Temple's bound with a proved gap for benzofuran in the Hubbard model

The molecule is C₈H₆O, with the SMILES c1ccc2occc2c1. Its nine heavy atoms, numbered in that order, have one π orbital each, and the 10 bonds are 1–2–…–9, 1–9 and 4–8. The Hamiltonian is H = −t Σ hᵢⱼ + Σ εᵢnᵢ + U Σ nᵢ↑nᵢ↓, where hᵢⱼ = Σσ (c†ᵢσ cⱼσ + h.c.) hops along a bond. Here t = 1 and U = 0.5, so energies are in units of t. The site energy εᵢ is −2.25 on oxygen 5, and 0 elsewhere.

With 10 π electrons and total spin 0, this finite lattice model has 5,292 multiplets, with energies E₀ ≤ E₁ ≤ …. We bound E₀ from both sides, using only products of the Hamiltonian with vectors.

Bounds are rounded outwards: lower ones (including Temple's ρ) down, and upper ones (the mean energies) up. Differences and percentages come from the printed numbers.

Temple's inequality says that a state with mean energy m and variance σ² gives E₀ ≥ m − σ²/(ρ − m), provided that m < ρ ≤ E₁. It follows from ⟨(H − E₀)(H − ρ)⟩ ≥ 0. A Ritz value for E₁ is an upper bound, so it can't serve as ρ. But the repulsion is positive, so no level Eⱼ falls as U grows, with the site energies held fixed, and at U = 0 all are known. The Hückel levels are −3.0965, −1.9232, −1.3498, −0.8770, −0.6085, 0.8402, 1.1341, 1.4758 and 2.1549. Listing their occupations from the lowest up, the free singlets begin:

level | occupations | energy
E₀ | 22222 | −15.7100
E₁ | 222211 | −14.2613
E₂ | 222121 | −13.9928
E₃ | 2222101 | −13.9674
E₄ | 2221201 | −13.6989
E₅ | 22221001 | −13.6257
E₆ | 221221 | −13.5200
E₇ | 22212001 | −13.3572

The free E₁ gives ρ = −14.262, but at U = 0.5 the best trial state has m = −14.291350, which leaves little room. So start from E₇ ≥ −13.358 and raise U in steps, with the start and the steps planned from the numerical low spectrum up to the final U. Eⱼ ≥ x means that at most j levels lie below x, so finding i of them in a window under x leaves at most j − i below the window, there and at all larger U. Residuals verify each value to 10⁻⁴ (0.04 s in all, without the planning).

U | known | eigenvalues found below that | conclusion
0.05 | E₇ ≥ −13.358 | −13.3697, −13.4725, −13.5442 | E₄ ≥ −13.545
0.1 | E₄ ≥ −13.545 | −13.6711, −13.6973 | E₂ ≥ −13.698
0.15 | E₂ ≥ −13.698 | −13.8068 | E₁ ≥ −13.807

So ρ = −13.807 is valid at U = 0.5, whereas such a chain from E₂ or E₄ is estimated to end near −14.11 or −13.96. The trial states are Lanczos vectors grown from the free ground singlet, which has Σ⟨nᵢ↑nᵢ↓⟩ = 0.265 + 0.260 + 0.269 + 0.242 + 0.793 + 0.227 + 0.321 + 0.272 + 0.259 = 2.908, and so m ≈ −15.7100 + 0.5×2.908. The tridiagonal matrix begins with −14.26, −8.70, −7.57, −5.42, −4.48 on its diagonal and 0.43, 1.57, 2.58, 3.67 beside it. Lehmann's bound is Temple's for the vector of the same Krylov space that makes it highest. Widths are shares of the 0.0364 that m gains in all.

Lanczos steps | m ≥ E₀ | σ² | ρ − m | Temple | width | Lehmann | width
0 | −14.255 | 0.184 | 0.448 | −14.67 | 1140% | −14.67 | 1140%
1 | −14.2886 | 0.0144 | 0.4816 | −14.319 | 84% | −14.317 | 78%
2 | −14.2909 | 0.00243 | 0.4839 | −14.2960 | 14% | −14.2952 | 12%
3 | −14.29126 | 0.000537 | 0.48426 | −14.2924 | 3.1% | −14.29213 | 2.4%
4 | −14.291327 | 0.000140 | 0.484327 | −14.29162 | 0.80% | −14.29154 | 0.59%
6 | −14.291350 | 0.000020 | 0.484350 | −14.291392 | 0.12% | −14.291376 | 0.071%

Taking E₀ ≈ −14.291350, after no steps the upper bound is off by 0.036 and Temple's by 0.38. The inequality allows the admixed states to sit at ρ, 0.484 above E₀, while their typical excitation energy σ²/(m − E₀) is 0.184/0.036 ≈ 5.1. The numerical E₁ ≈ −12.775 in place of ρ would narrow Temple's last bracket by a factor of 3.13. Temple's last bound is −14.291392, and Lehmann's best gives −14.291376 ≤ E₀ ≤ −14.291350. This singlet is nondegenerate, with the next at least 0.484350 higher.